Raising a lower bound with T1 and T2 operators, a few at a time: the out-of-plane π electrons of the molecule CC(S)=C=C=S with its C1–C2 bond stretched to 3.80 Å

The molecule C₄H₄S₂ (SMILES CC(S)=C=C=S, with its heavy atoms numbered from the left), with its C1–C2 bond stretched from 1.49 to 3.80 Å. Bond lengths in Å: C2–C4 1.33; C4–C5 1.25; C5–S6 1.58. We keep 6 electrons in 5 atom-centred combinations of RHF/6-31G orbitals, and freeze the other 54. They are 1 = p(C2), 2 = p(S3), 3 = p(C4), 4 = p(C5), 5 = p(S6).

Let a_p and b_p remove an up and a down electron from orbital p, and E_pq = a_p†a_q + b_p†b_q. Then H = Σ h_pq E_pq + ½ Σ (pq|rs) (E_pq E_rs − δ_qr E_ps) is defined by these rounded integrals, with h_pq = h_qp and (pq|rs) = (qp|rs) = (rs|pq). Any others are set to zero. That can drop small repulsion integrals, apart from their mean field, which we add to h. With that and the rounding, this H is only a model of the active space. Energies are in millihartree.
h11 = −1422, h22 = −1463, h33 = −1543, h44 = −1523, h55 = −1334, h12 = −83, h13 = −147, h14 = 27, h15 = −6, h23 = 5, h24 = −3, h34 = −161, h35 = 19, h45 = −116
(11|11) = 639, (11|22) = 263, (11|33) = 339, (11|44) = 194, (11|55) = 124, (22|22) = 479, (22|33) = 184, (22|44) = 137, (22|55) = 100, (33|33) = 647, (33|44) = 350, (33|55) = 177, (44|44) = 654, (44|55) = 289, (55|55) = 483
(12|12) = 2, (13|13) = 5, (34|34) = 5, (45|45) = 4
(11|12) = −7, (11|13) = −10, (11|14) = 3, (11|15) = 3, (11|34) = −6, (22|12) = −2, (22|13) = −2, (33|12) = −3, (33|13) = −10, (33|23) = 2, (33|34) = −7, (33|35) = 6, (33|45) = −6, (44|13) = −7, (44|14) = 2, (44|34) = −8, (44|45) = −10, (55|34) = −5, (55|35) = 3

E₀ is the lowest energy of this finite-basis H for 6 electrons with total spin 0. ⟨H⟩ is linear in the moments γ_pq = ⟨E_pq⟩ and Γ(pq|rs) = ⟨E_pq E_rs⟩ − δ_qr γ_ps, the spin-free one- and two-electron reduced density matrices (RDMs). As H is real, we can take the state to be real, with γ_pq = γ_qp and Γ(pq|rs) = Γ(rs|pq) = Γ(qp|sr). Minimizing ⟨H⟩ over all values of the moments that meet a chosen set of necessary conditions is a semidefinite program, and gives a lower bound (the variational 2-RDM method, or bootstrap).

Our operators are the excitations E_pq, the triplet excitations M_pq = √6 b_p†a_q, the singlet pairs S_pq = b_q a_p + b_p a_q, the triplet pairs T_pq = √6 a_q a_p, the hole pairs S† and T†, and c_p = √2 a_p and c†. The square roots only clear fractions. Averaging a state over all directions of its spin leaves γ and Γ unchanged, so we always do so, for trial states too. Then γ and Γ determine the averages of our operators' products, through ⟨a_p†a_q⟩ = γ_pq/2, ⟨a_p†b_r†b_s a_q⟩ = [2Γ(pq|rs) + Γ(ps|rq)]/6 and ⟨a_p†a_r†a_s a_q⟩ = [Γ(pq|rs) − Γ(ps|rq)]/6, and the same with a and b exchanged.

The N-representability conditions that we impose are:
- Sum rules, two for the number of electrons and one for the total spin: Σ γ_pp = 6, Σ_r Γ(pq|rr) = 5γ_pq and Σ_r Γ(pr|rq) = −γ_pq.
- The square O†O has ⟨O†O⟩ ≥ 0 for every real combination O of the operators in a chosen basis, so that their moment matrix ⟨A†B⟩ is positive semidefinite. It has a block for each type of operator, and the constant 1 counts as type E. Complete blocks give the P (S, T), Q (S†, T†) and G (E, M) conditions.

For a cubic operator O, the three-body terms cancel in the anticommutator {O†, O} = O†O + OO†, which we take as its square. So ⟨{O†, O}⟩ ≥ 0 is one more condition on the same moments (Erdahl). Cubic operators in the basis get blocks of their own, with entries ⟨{A†, B}⟩. The blocks Ec and Ma hold the products E_pq c_r (spin 1/2) and M_pq a_r (spin 3/2), and if complete they give the T2 condition. Sc and Ta hold S_pq c_r (spin 1/2) and T_pq a_r (spin 3/2), and give T1. Not all are independent, as S_pq c_r + S_qr c_p + S_rp c_q = 0.

This H is small enough to diagonalize, so we do that first. To make a trial state, we take the main kets of the exact lowest state, and optimize and round their amplitudes. This trial state, which we don't normalize, gives an upper bound. In its kets, pq creates the singlet pair a_p†b_q† + a_q†b_p†, and pp creates a_p†b_p†.
ψ = 500|22 33 55⟩ + 392|13 22 55⟩ + 346|22 33 45⟩ + 343|22 34 55⟩ + 298|13 22 45⟩ + 267|14 22 55⟩ − 229|15 22 44⟩ − 197|22 35 44⟩ + 160|12 33 55⟩ + 159|11 22 45⟩ + 136|13 22 44⟩ + 135|11 22 55⟩ + 125|12 34 55⟩ + 119|22 44 55⟩ + 117|22 33 44⟩ − 116|15 22 34⟩ − 112|15 22 33⟩ − 99|11 23 55⟩ − 92|11 24 55⟩ + 90|12 33 45⟩ + 72|11 22 44⟩ + 71|11 25 44⟩ − 64|11 23 45⟩ + 64|12 44 55⟩ − 58|12 35 44⟩ + 45|11 22 35⟩ − 38|24 33 55⟩ − 37|13 24 55⟩ − 33|14 22 33⟩ + 32|11 25 34⟩ + 29|12 33 44⟩ − 28|11 23 44⟩ + 28|11 34 55⟩ + 27|11 33 55⟩ + 24|11 25 33⟩ + 24|13 25 44⟩ + 18|11 22 34⟩ + 18|25 33 44⟩ + 16|23 44 55⟩ + 14|11 33 45⟩ + 14|11 44 55⟩ − 12|11 35 44⟩ − 9|14 25 33⟩ + 7|11 24 33⟩ − 5|14 33 55⟩
Its energy is U ≈ −5953.079, and its correlation energy, counted from the determinant of its most occupied natural orbitals, is 36. The orbitals hold 0.71, 1.88, 1.11, 0.84 and 1.46 electrons. By the gap we mean U minus the lower bound, and by a gain or loss a rise or fall of the lower bound. We also use E₀ to judge our progress and decide when to stop.

We start with every linear and quadratic operator in the basis. The bound is then −5955.757.

At each step we look for single operators or small groups that would rule out the current minimizer, and shortlist them, mainly by cheap estimates that use ψ. We try each candidate by solving again, and keep the one that raises the bound most per operator. Those that we show or work through are picked afterwards: the winner, and a sample that favours large gains and violations. Choices are made before rounding, and ties or very near ties are broken arbitrarily. Gains, losses and computed bounds follow from the rounded gaps, so a very small gain or loss shows as zero. Moments, matrix entries, weights and other diagnostics are each rounded from unrounded values, so they can disagree in the last digits, or show as zero when small. Numbers are computed in floating point unless they are called proved. Proved bounds are rounded outwards, and the windows between them come from the printed numbers, as do percentages. By the minimizer we mean the optimal moments, taken near their analytic centre if they aren't unique.

Step 1. The gap is 2.678. We try 4 candidates.
Gains from some candidates: S11c3, S13c4, S44c1, S44c5 and S45c3 → 0.006; S14c3, S33c4, S33c5, S44c5 and S45c3 → 0.320; S15c3, S23c5, S44c3, S44c5 and S55c4 → 0.122; S23c5, S44c3, S44c5 and S55c4 → 0.030.
A larger group can help where its members can't. So when progress is slow, we may also add many of a block's operators at once, and repeatedly drop those that the certificate needs least. Of the groups along the way that are small enough for one step (never over 14) and keep over 15% of the gain that the pruning starts with, we take the one that gains most per operator. Blocks that are hardly violated or lack fewer than four operators are left out. A dash means that the operators added gain too little to be worth pruning, or that pruning left no such group. In block Ec the pruning starts from only 64 of the missing operators.
block | lowest eigenvalue if complete | missing operators | gain from all | group left by pruning | its gain | per operator
Ec | −0.032 | 125 | 2.619 | – | – | –
Ma | −0.038 | 50 | 2.434 | M13a4, M14a5, M21a3, M31a4, M33a5, M34a5, M41a2, M41a3, M41a4, M51a3, M51a4, M52a3, M53a4 | 0.971 | 0.075
Sc | −0.047 | 50 | 2.498 | S11c2, S11c3, S11c4, S11c5, S13c2, S22c1, S33c1, S33c5, S34c1, S35c1, S44c1, S44c3, S44c5, S55c4 | 1.194 | 0.085
We keep S11c2, S11c3, S11c4, S11c5, S13c2, S22c1, S33c1, S33c5, S34c1, S35c1, S44c1, S44c3, S44c5 and S55c4.

The dual solution is a certificate: it writes ⟨H⟩ as the bound plus nonnegative terms, such as weighted squares. A term's slack is its value in ψ, so the slacks add up to the gap and show where the bound, or ψ, falls short. In a tight certificate, an operator's square can therefore have a large weight only if the operator nearly annihilates ψ. A certificate's split into squares isn't unique, so squares that we quote in different places can come from different splits. If a square averages to −v at the minimizer, forcing it up to zero should raise the bound by about kv²/2, where k is its stiffness. A new operator often gains more than that, since it allows other squares too. One extra solve gives the stiffness of every square: 1/k = gᵀ(∇²Φ)⁻¹g, where g is the gradient of that average with respect to the independent moments, and Φ = −μ Σ log det is the interior-point solver's barrier, summed over the blocks and scalar inequalities, at the central path's point with μ = gap/200.

Step 2. The gap is 1.484. We try 41 candidates, and show 10.
Terms with most slack, taking at most one from each block: the square of S33c1 − 0.41 S13c2 − 0.36 S44c1 − 0.34 S44c3 + … with weight 20 has 0.29; the square of S34† + 0.74 S33† − 0.69 S35† + 0.61 S44† + … with weight 21 has 0.12; the square of E44 + 0.79 E33 + 0.59 E54 − 1.36 + … with weight 40 has 0.12.
add | lowest eigenvector of the enlarged matrix | eigenvalue −v | eigenvector's square in ψ | k | kv²/2 | gain
S13c4 | 0.7 S44c5 + 0.4 S55c4 + 0.3 S13c4 − 0.3 S33c5 + … | −0.0024 | 0.0051 | 10000 | 0.029 | 0.053
S13c5 | 0.6 S44c3 − 0.6 S11c3 − 0.3 S34c1 − 0.2 S13c5 + … | −0.0044 | 0.0086 | 6700 | 0.065 | 0.057
S13c5, S33c4, S45c3 | 0.5 S44c5 + 0.4 S45c3 + 0.4 S33c4 − 0.3 S33c5 + … | −0.019 | 0.0041 | 1800 | 0.32 | 0.511
S14c3 | 0.7 S44c5 + 0.4 S55c4 − 0.3 S14c3 − 0.3 S33c5 + … | −0.0023 | 0.0052 | 11000 | 0.029 | 0.053
S15c4 | 0.6 S33c1 − 0.5 S44c3 + 0.2 S34c1 − 0.2 S15c4 + … | −0.0029 | 0.0075 | 21000 | 0.088 | 0.085
S23c5 | 0.6 S44c5 + 0.4 S11c3 + 0.4 S55c4 + 0.1 S23c5 + … | −0.0024 | 0.0064 | 6800 | 0.020 | 0.037
S24c1 | 0.7 S33c1 − 0.3 S44c3 + 0.3 S11c4 + 0.2 S24c1 + … | −0.0046 | 0.0075 | 8700 | 0.092 | 0.127
S25c4 | 0.5 S55c4 + 0.4 S33c1 + 0.4 S44c5 − 0.1 S25c4 + … | −0.0051 | 0.0077 | 9800 | 0.13 | 0.115
S33c4, S45c3 | 0.5 S44c5 + 0.4 S45c3 + 0.4 S33c4 + 0.4 S33c1 + … | −0.016 | 0.0062 | 1900 | 0.24 | 0.429
S45c3 | 0.6 S44c5 + 0.4 S45c3 + 0.3 S33c1 − 0.3 S44c1 + … | −0.010 | 0.0048 | 3300 | 0.17 | 0.246
We keep S45c3, which takes three electrons from p(C4), p(C5) and p(S6).

Step 3. The gap is 1.238. We try 40 candidates, and show 6.
Slack in each block or other part of the certificate, leaving out any that rounds to zero: E 0.22, M 0.17, S 0.11, S† 0.18, T† 0.13, Sc 0.43.
add | eigenvector | −v | in ψ | k | kv²/2 | gain
S25c3 | 0.7 S44c5 + 0.3 S55c4 − 0.3 S35c1 − 0.07 S25c3 + … | −0.0018 | 0.0026 | 15000 | 0.024 | 0.040
S33c2 | 0.6 S11c2 − 0.4 S44c5 + 0.4 S11c3 − 0.1 S33c2 + … | −0.0011 | 0.0029 | 44000 | 0.027 | 0.038
S33c4 | 0.5 S33c1 + 0.5 S33c4 + 0.3 S44c5 + 0.3 S45c3 + … | −0.0087 | 0.0057 | 2700 | 0.10 | 0.183
S34c5 | 0.5 S33c1 + 0.5 S45c3 + 0.4 S34c5 − 0.3 S44c1 + … | −0.0049 | 0.0030 | 9700 | 0.12 | 0.137
S35c4 | 0.6 S33c1 − 0.5 S35c4 − 0.4 S44c1 − 0.3 S55c4 + … | −0.0066 | 0.0038 | 4700 | 0.10 | 0.137
S55c2 | 0.7 S33c1 − 0.4 S44c1 + 0.3 S11c2 + 0.018 S55c2 + … | −0.00055 | 0.0039 | 64000 | 0.010 | 0.014
We keep S33c4, which takes three electrons from p(C4) and p(C5).

Step 4. The gap is 1.055. We try 39 candidates.
As a check, we then solve for each operator not yet in block Sc, with these gains: S12c3 → 0.012; S12c4 → 0.030; S12c5 → 0.101; S13c4 → 0.024; S13c5 → 0.082; S14c2 → 0.036; S14c3 → 0.024; S14c5 → 0.059; S15c2 → 0.057; S15c3 → 0.082; S15c4 → 0.065; S22c3 → 0.044; S22c4 → 0.042; S22c5 → 0.034; S23c1 → 0.012; S23c4 → 0.077; S23c5 → 0.038; S24c1 → 0.012; S24c3 → 0.019; S24c5 → 0.060; S25c1 → 0.015; S25c3 → 0.031; S25c4 → 0.023; S33c2 → 0.062; S34c2 → 0.045; S34c5 → 0.089; S35c2 → 0.007; S35c4 → 0.089; S44c2 → 0.024; S45c1 → 0.041; S45c2 → 0.061; S55c1 → 0.082; S55c2 → 0.056; S55c3 → 0.077.
The best of these is also the best of our candidates. We keep S12c5, which takes three electrons from p(C2), p(S3) and p(S6).

Step 5. The gap is 0.954. We try 38 candidates, and show 8.
Terms with most slack: the square of S44c5 + 0.84 S33c1 + 0.63 S45c3 + 0.56 S11c3 + … with weight 11 has 0.17; the square of M45 − 0.66 M44 + 0.64 M55 − 0.53 M31 + … with weight 13 has 0.09.
add | eigenvector | −v | in ψ | k | kv²/2 | gain
S13c4 | 0.5 S33c1 − 0.3 S13c2 − 0.3 S11c3 + 0.2 S13c4 + … | −0.0017 | 0.0019 | 24000 | 0.035 | 0.052
S14c3, S34c2, S45c1 | 0.5 S14c3 − 0.4 S33c4 − 0.3 S44c1 + 0.3 S11c4 + … | −0.0080 | 0.0024 | 4700 | 0.15 | 0.267
S15c3 | 0.4 S44c3 − 0.4 S11c3 + 0.3 S33c5 + 0.2 S15c3 + … | −0.0038 | 0.0037 | 11000 | 0.079 | 0.088
S15c3, S34c2 | 0.5 S44c3 − 0.4 S11c3 − 0.4 S34c1 − 0.4 S33c4 + … | −0.0069 | 0.0032 | 7400 | 0.18 | 0.199
S23c4 | 0.5 S33c4 − 0.4 S11c4 + 0.3 S34c1 + 0.2 S23c4 + … | −0.0057 | 0.0039 | 5800 | 0.094 | 0.094
S25c4 | 0.5 S33c4 − 0.4 S55c4 − 0.4 S44c5 + 0.1 S25c4 + … | −0.0025 | 0.0051 | 5300 | 0.017 | 0.021
S34c2 | 0.6 S11c3 + 0.4 S34c1 − 0.4 S44c3 − 0.1 S34c2 + … | −0.0024 | 0.0055 | 16000 | 0.046 | 0.057
S45c2 | 0.7 S33c4 − 0.4 S11c4 + 0.3 S45c3 − 0.09 S45c2 + … | −0.0050 | 0.0046 | 2500 | 0.031 | 0.034
We keep S15c3 and S34c2.

Step 6. The gap is 0.755. We try 35 candidates, and show 10.
add | eigenvector | −v | in ψ | k | kv²/2 | gain
S12c4 | 0.5 S11c3 − 0.5 S33c4 − 0.4 S44c1 − 0.2 S12c4 + … | −0.0027 | 0.0037 | 4300 | 0.016 | 0.019
S14c2 | 0.6 S11c2 + 0.4 S14c2 + 0.3 S44c3 − 0.3 S33c1 + … | −0.0018 | 0.0031 | 12000 | 0.019 | 0.028
S24c1 | 0.5 S11c3 − 0.4 S33c4 − 0.4 S44c1 + 0.2 S24c1 + … | −0.0032 | 0.0042 | 3800 | 0.019 | 0.025
S24c5 | 0.7 S44c5 + 0.4 S33c4 − 0.3 S11c4 + 0.1 S24c5 + … | −0.0020 | 0.0039 | 4400 | 0.009 | 0.018
S25c4 | 0.6 S11c3 − 0.5 S11c5 + 0.3 S34c1 − 0.1 S25c4 + … | −0.00075 | 0.0036 | 8100 | 0.002 | 0.005
S34c5 | 0.6 S34c5 − 0.5 S44c5 − 0.4 S33c4 + 0.3 S45c3 + … | −0.0042 | 0.0016 | 7700 | 0.068 | 0.088
S35c2 | 0.6 S11c2 − 0.4 S44c3 + 0.3 S33c1 + 0.1 S35c2 + … | −0.00090 | 0.00065 | 27000 | 0.011 | 0.022
S35c4 | 0.6 S35c4 + 0.4 S44c5 + 0.4 S33c4 + 0.3 S55c4 + … | −0.0047 | 0.0021 | 6100 | 0.067 | 0.088
S45c1 | 0.5 S33c1 + 0.4 S11c4 − 0.4 S44c5 + 0.2 S45c1 + … | −0.0032 | 0.0035 | 4600 | 0.024 | 0.030
S55c3 | 0.6 S44c5 + 0.4 S55c4 + 0.4 S44c3 − 0.3 S55c3 + … | −0.0029 | 0.0030 | 3700 | 0.016 | 0.024
We keep S34c5, which takes three electrons from p(C4), p(C5) and p(S6). To see why S34c5 and S45c3 go together, note that S34c5|13 22 45⟩ = −0.5 S45c3|13 22 45⟩ and S34c5|15 22 34⟩ = S45c3|13 22 45⟩. In ψ, |13 22 45⟩ and |15 22 34⟩ have amplitudes 298 and −116, so they cancel in S34c5 + 0.89 S45c3. Its square averages to 0.43 in ψ, against 1.2 for S34c5 alone. The new certificate has S34c5 in the square of S34c5 + 0.68 S45c3 − 0.61 S33c4 − 0.5 S44c5 + …, with weight 18.

Step 7. The gap is 0.667. We try 33 candidates, and show 10.
Terms with most slack: the square of S44c5 + 0.79 S33c1 + 0.62 S45c3 − 0.56 S33c5 + … with weight 13 has 0.10; the square of M45 − 0.78 M31 − 0.72 M44 + 0.68 M55 + … with weight 12 has 0.08.
add | eigenvector | −v | in ψ | k | kv²/2 | gain
S12c4, S22c4, S25c4 | 0.6 S33c4 − 0.4 S11c4 + 0.3 S44c1 − 0.3 S55c4 + … | −0.0073 | 0.0015 | 3900 | 0.10 | 0.159
S13c4 | 0.5 S34c1 + 0.5 S11c2 + 0.4 S13c4 + 0.3 S33c1 + … | −0.0020 | 0.0014 | 16000 | 0.032 | 0.052
S14c3 | 0.5 S11c2 − 0.5 S14c3 + 0.3 S33c1 + 0.3 S33c4 + … | −0.0027 | 0.0024 | 7000 | 0.026 | 0.052
S14c3, S45c1 | 0.6 S14c3 − 0.4 S44c1 − 0.4 S33c4 + 0.3 S11c4 + … | −0.0057 | 0.0015 | 3800 | 0.062 | 0.128
S14c5, S44c2 | 0.5 S14c5 + 0.3 S55c4 + 0.3 S44c5 + 0.3 S44c2 + … | −0.0048 | 0.0019 | 5900 | 0.068 | 0.105
S23c4 | 0.4 S11c3 + 0.4 S34c5 − 0.4 S33c4 − 0.2 S23c4 + … | −0.00079 | 0.0030 | 15000 | 0.005 | 0.012
S24c1, S45c1 | 0.5 S11c4 + 0.4 S33c1 − 0.4 S33c4 − 0.4 S44c1 + … | −0.0052 | 0.0014 | 5900 | 0.080 | 0.107
S24c5 | 0.6 S44c5 + 0.5 S33c4 − 0.3 S34c5 + 0.08 S24c5 + … | −0.00082 | 0.0026 | 11000 | 0.004 | 0.011
S44c2 | 0.5 S33c1 − 0.4 S44c3 + 0.3 S11c3 + 0.2 S44c2 + … | −0.0030 | 0.0031 | 5300 | 0.024 | 0.037
S55c1 | 0.5 S33c4 + 0.5 S44c5 − 0.4 S11c4 − 0.1 S55c1 + … | −0.0019 | 0.0025 | 9700 | 0.018 | 0.032
We keep S14c3 and S45c1. The new certificate has S45c1 in the square of S44c5 − 0.98 S14c3 − 0.8 S33c1 + 0.7 S44c1 − 0.43 S45c1 + …, with weight 5.8, and its cross terms with S45c1 supply −14 of the coefficient −20 of Γ(44|45) in ⟨H⟩.

Step 8. The gap is 0.539. We try 30 candidates, and show 8.
Slack by part: E 0.08, M 0.11, S 0.04, S† 0.05, T† 0.02, Sc 0.24.
add | eigenvector | −v | in ψ | k | kv²/2 | gain
S12c4 | 0.4 S33c4 − 0.4 S11c4 − 0.4 S11c3 + 0.2 S12c4 + … | −0.0031 | 0.0018 | 9900 | 0.048 | 0.049
S12c4, S22c4, S25c4 | 0.6 S33c4 − 0.3 S55c4 − 0.3 S11c4 − 0.3 S34c5 + … | −0.0069 | 0.0015 | 3900 | 0.093 | 0.163
S12c4, S44c2 | 0.4 S33c4 − 0.4 S11c3 + 0.3 S14c3 − 0.3 S11c4 + … | −0.0051 | 0.0022 | 5300 | 0.069 | 0.098
S22c3 | 0.5 S11c2 + 0.5 S11c3 − 0.3 S11c5 − 0.05 S22c3 + … | −0.00071 | 0.00091 | 46000 | 0.012 | 0.021
S22c4 | 0.4 S11c2 + 0.4 S33c5 − 0.4 S11c5 − 0.03 S22c4 + … | −0.00060 | 0.0014 | 38000 | 0.007 | 0.013
S24c1 | 0.4 S14c3 − 0.4 S11c4 − 0.4 S33c1 − 0.3 S24c1 + … | −0.0041 | 0.0018 | 7100 | 0.060 | 0.057
S25c1 | 0.4 S35c1 − 0.4 S44c1 + 0.4 S33c1 + 0.1 S25c1 + … | −0.0016 | 0.0029 | 10000 | 0.013 | 0.022
S44c2 | 0.4 S44c3 − 0.3 S11c3 − 0.3 S34c1 − 0.3 S44c2 + … | −0.0033 | 0.0033 | 5700 | 0.031 | 0.044
We keep S24c1, which takes three electrons from p(C2), p(S3) and p(C5).

Step 9. The gap is 0.482. We try 29 candidates, and show 9.
Terms with most slack: the square of S44c5 + 0.37 S55c4 − 0.35 S33c5 − 0.31 S14c3 + … with weight 27 has 0.08; the square of M31 + 0.86 M54 − 0.76 M43 + 0.73 M44 + … with weight 10 has 0.05.
add | eigenvector | −v | in ψ | k | kv²/2 | gain
S12c4, S22c4, S25c4 | 0.6 S33c4 − 0.4 S55c4 − 0.4 S34c5 + 0.3 S12c4 + … | −0.0047 | 0.0015 | 4900 | 0.054 | 0.114
S14c2, S22c4, S25c4 | 0.6 S33c4 − 0.4 S55c4 − 0.4 S34c5 − 0.3 S14c2 + … | −0.0045 | 0.0014 | 5400 | 0.055 | 0.114
S15c2, S55c1 | 0.6 S33c1 + 0.4 S45c1 − 0.3 S55c1 + 0.3 S14c3 + … | −0.0035 | 0.0010 | 6400 | 0.039 | 0.077
S24c3 | 0.7 S14c3 − 0.5 S44c5 − 0.2 S24c3 + 0.2 S33c5 + … | −0.00091 | 0.0011 | 17000 | 0.007 | 0.018
S25c1 | 0.5 S44c5 − 0.5 S35c1 − 0.4 S11c2 − 0.1 S25c1 + … | −0.00042 | 0.0016 | 30000 | 0.003 | 0.008
S33c2 | 0.6 S11c2 − 0.4 S44c5 + 0.3 S14c3 − 0.2 S33c2 + … | −0.00048 | 0.00093 | 32000 | 0.004 | 0.011
S35c2 | 0.5 S35c1 − 0.5 S44c5 − 0.3 S33c1 − 0.1 S35c2 + … | −0.00073 | 0.0020 | 26000 | 0.007 | 0.017
S44c2 | 0.4 S44c3 − 0.4 S11c3 − 0.3 S34c1 − 0.2 S44c2 + … | −0.0024 | 0.0020 | 9700 | 0.028 | 0.039
S55c1 | 0.6 S33c1 + 0.4 S14c3 + 0.3 S45c1 − 0.2 S55c1 + … | −0.0019 | 0.0011 | 20000 | 0.036 | 0.046
We keep S55c1, which takes three electrons from p(C2) and p(S6).

Step 10. The gap is 0.436. We try 26 candidates, and show 9.
add | eigenvector | −v | in ψ | k | kv²/2 | gain
S14c5 | 0.5 S44c5 + 0.4 S14c5 + 0.3 S11c3 − 0.3 S11c2 + … | −0.00071 | 0.0016 | 25000 | 0.006 | 0.014
S15c2 | 0.5 S33c1 + 0.4 S35c1 + 0.3 S45c1 − 0.3 S15c2 + … | −0.0025 | 0.0014 | 6000 | 0.019 | 0.031
S15c4 | 0.4 S44c5 − 0.4 S15c4 + 0.4 S11c3 − 0.3 S11c2 + … | −0.00065 | 0.0014 | 35000 | 0.007 | 0.014
S22c3 | 0.5 S11c2 + 0.4 S11c3 − 0.3 S11c5 − 0.06 S22c3 + … | −0.0011 | 0.00069 | 45000 | 0.027 | 0.033
S22c3, S23c4, S44c2 | 0.4 S44c3 − 0.4 S33c1 − 0.3 S34c1 − 0.3 S34c5 + … | −0.0036 | 0.0015 | 4300 | 0.028 | 0.088
S23c4 | 0.6 S14c3 + 0.4 S33c1 − 0.3 S44c5 + 0.2 S23c4 + … | −0.0012 | 0.0010 | 15000 | 0.011 | 0.017
S25c1 | 0.5 S33c1 + 0.4 S35c1 + 0.3 S45c1 + 0.3 S25c1 + … | −0.0025 | 0.0013 | 6000 | 0.019 | 0.031
S25c4 | 0.6 S11c3 − 0.4 S33c4 − 0.3 S11c5 − 0.1 S25c4 + … | −0.0011 | 0.0021 | 17000 | 0.010 | 0.018
S45c2 | 0.5 S33c4 − 0.4 S11c3 + 0.4 S14c3 − 0.08 S45c2 + … | −0.00075 | 0.0017 | 18000 | 0.005 | 0.012
We keep S22c3, which takes three electrons from p(S3) and p(C4).

Step 11. The gap is 0.403. We try 25 candidates.
Slack by part: E 0.058, M 0.082, S 0.028, S† 0.053, T† 0.005, Sc 0.177.
As a check, we then solve for each operator not yet in block Sc, with these gains: S12c3 → 0.029; S12c4 → 0.009; S13c4 → 0.000; S13c5 → 0.000; S14c2 → 0.009; S14c5 → 0.016; S15c2 → 0.032; S15c4 → 0.016; S22c4 → 0.005; S22c5 → 0.007; S23c1 → 0.029; S23c4 → 0.019; S23c5 → 0.012; S24c3 → 0.019; S24c5 → 0.008; S25c1 → 0.032; S25c3 → 0.021; S25c4 → 0.021; S33c2 → 0.008; S35c2 → 0.037; S35c4 → 0.000; S44c2 → 0.029; S45c2 → 0.020; S55c2 → 0.008; S55c3 → 0.026.
The best of these is also the best of our candidates. We keep S35c2, which takes three electrons from p(S3), p(C4) and p(S6).

Step 12. The gap is 0.366. We try 26 candidates, and show 7.
add | eigenvector | −v | in ψ | k | kv²/2 | gain
S12c3 | 0.4 S12c3 − 0.4 S11c4 − 0.4 S11c3 − 0.3 S33c1 + … | −0.0013 | 0.0012 | 15000 | 0.013 | 0.020
S15c2 | 0.5 S33c1 − 0.3 S15c3 − 0.3 S15c2 + 0.3 S45c1 + … | −0.0017 | 0.0011 | 8000 | 0.012 | 0.020
S23c1 | 0.4 S33c1 + 0.4 S23c1 + 0.4 S11c4 + 0.3 S11c3 + … | −0.0012 | 0.0011 | 16000 | 0.012 | 0.020
S23c1, S23c4, S44c2 | 0.5 S33c1 − 0.3 S44c3 + 0.3 S34c1 + 0.2 S11c3 + … | −0.0029 | 0.0010 | 6000 | 0.025 | 0.055
S25c1 | 0.5 S33c1 − 0.3 S15c3 + 0.3 S25c1 + 0.3 S45c1 + … | −0.0018 | 0.0011 | 7700 | 0.012 | 0.020
S44c2 | 0.4 S33c1 − 0.3 S44c3 + 0.3 S34c1 + 0.2 S44c2 + … | −0.0015 | 0.0016 | 9100 | 0.010 | 0.016
S55c3 | 0.5 S44c3 − 0.4 S11c3 + 0.3 S34c5 − 0.3 S55c3 + … | −0.0014 | 0.00086 | 13000 | 0.013 | 0.022
We keep S55c3, which takes three electrons from p(C4) and p(S6).

In tables, O combines the new operators, and perhaps some already in the basis, so that its square has a negative average at the minimizer.

Steps 13 to 19, showing only what we keep:
step | gap | add | O | ⟨{O†, O}⟩ | in ψ | gain
13 | 0.344 | S24c5, S44c2 | (no short one found with round coefficients and a sizeable violation) | – | – | 0.045
14 | 0.299 | S15c2 | (no short one found with round coefficients and a sizeable violation) | – | – | 0.017
15 | 0.282 | S33c2 | (no short one found with round coefficients and a sizeable violation) | – | – | 0.015
16 | 0.267 | S14c5, S23c1 | (no short one found with round coefficients and a sizeable violation) | – | – | 0.034
17 | 0.233 | S23c4 | (no short one found with round coefficients and a sizeable violation) | – | – | 0.010
18 | 0.223 | S22c5, S25c4 | (no short one found with round coefficients and a sizeable violation) | – | – | 0.018
19 | 0.205 | S12c4, S22c4 | (no short one found with round coefficients and a sizeable violation) | – | – | 0.019

With 38 operators added, the bound is −5953.265 and the gap is 0.186. We stop here, because little is left to gain in this way.

To judge what completing one block would gain, we can add up kv²/2 over the negative eigenvectors that it would have at the last minimizer:
block | lowest eigenvalue | Σ kv²/2 | gain
Ec | −0.0010 | 0.16 | 0.128
Ma | −0.0013 | 0.062 | 0.061
Sc | −0.00053 | 0.004 | 0.006
Ta | 0 | 0 | 0.000
Completing every cubic block would leave a gap of 0.056.

The sum-of-squares certificate for the conditions that we chose, rounded to rational numbers and verified in exact arithmetic, proves E₀ ≥ −5953.266. These are some of its main squares:
weight | operator | slack
35 | S44c5 + 0.54 S11c2 − 0.47 S13c2 + 0.47 S33c4 + … | 0.017
25 | S33c1 + 0.45 S11c4 − 0.38 S44c1 − 0.34 S14c5 + … | 0.011
20 | S34c5 + 0.74 S45c3 − 0.55 S11c3 + 0.52 S11c5 + … | 0.012
12 | S11c2 − 0.94 S14c3 + 0.55 S11c4 − 0.54 S33c4 + … | 0.012
7.3 | S11c3 − 0.81 S44c3 − 0.65 S14c5 − 0.58 S34c2 + … | 0.005
2.4 | S44c3 + 0.87 S14c5 + 0.58 S15c3 − 0.56 S35c1 + … | 0.002
Note that (S33c1)†|14 22 55⟩ = −(S11c4)†|22 33 55⟩. These kets have amplitudes 267 and 500 in ψ, so they cancel in the adjoint of S33c1 + 0.53 S11c4. Its square averages to 0.29 in ψ, against 0.68 for S33c1 alone.
Note that (S14c3)†|13 22 55⟩ = 0.5 (S11c4)†|22 33 55⟩. These kets have amplitudes 392 and 500 in ψ, so they cancel in the adjoint of S14c3 − 0.39 S11c4. Its square averages to 0.38 in ψ, against 0.60 for S14c3 alone.
Note that (S14c5)†|22 33 45⟩ = −0.5 (S44c3)†|13 22 55⟩. These kets have amplitudes 346 and 392 in ψ, so they cancel in the adjoint of S14c5 + 0.44 S44c3. Its square averages to 0.24 in ψ, against 0.56 for S14c5 alone.

With the trial state, we have proved −5953.266 ≤ E₀ ≤ −5953.078, a window of 0.188, or 0.52% of ψ's correlation energy. Our earlier diagonalization gave E₀ ≈ −5953.131, so the lower bound is off by 0.135 and the upper by 0.053.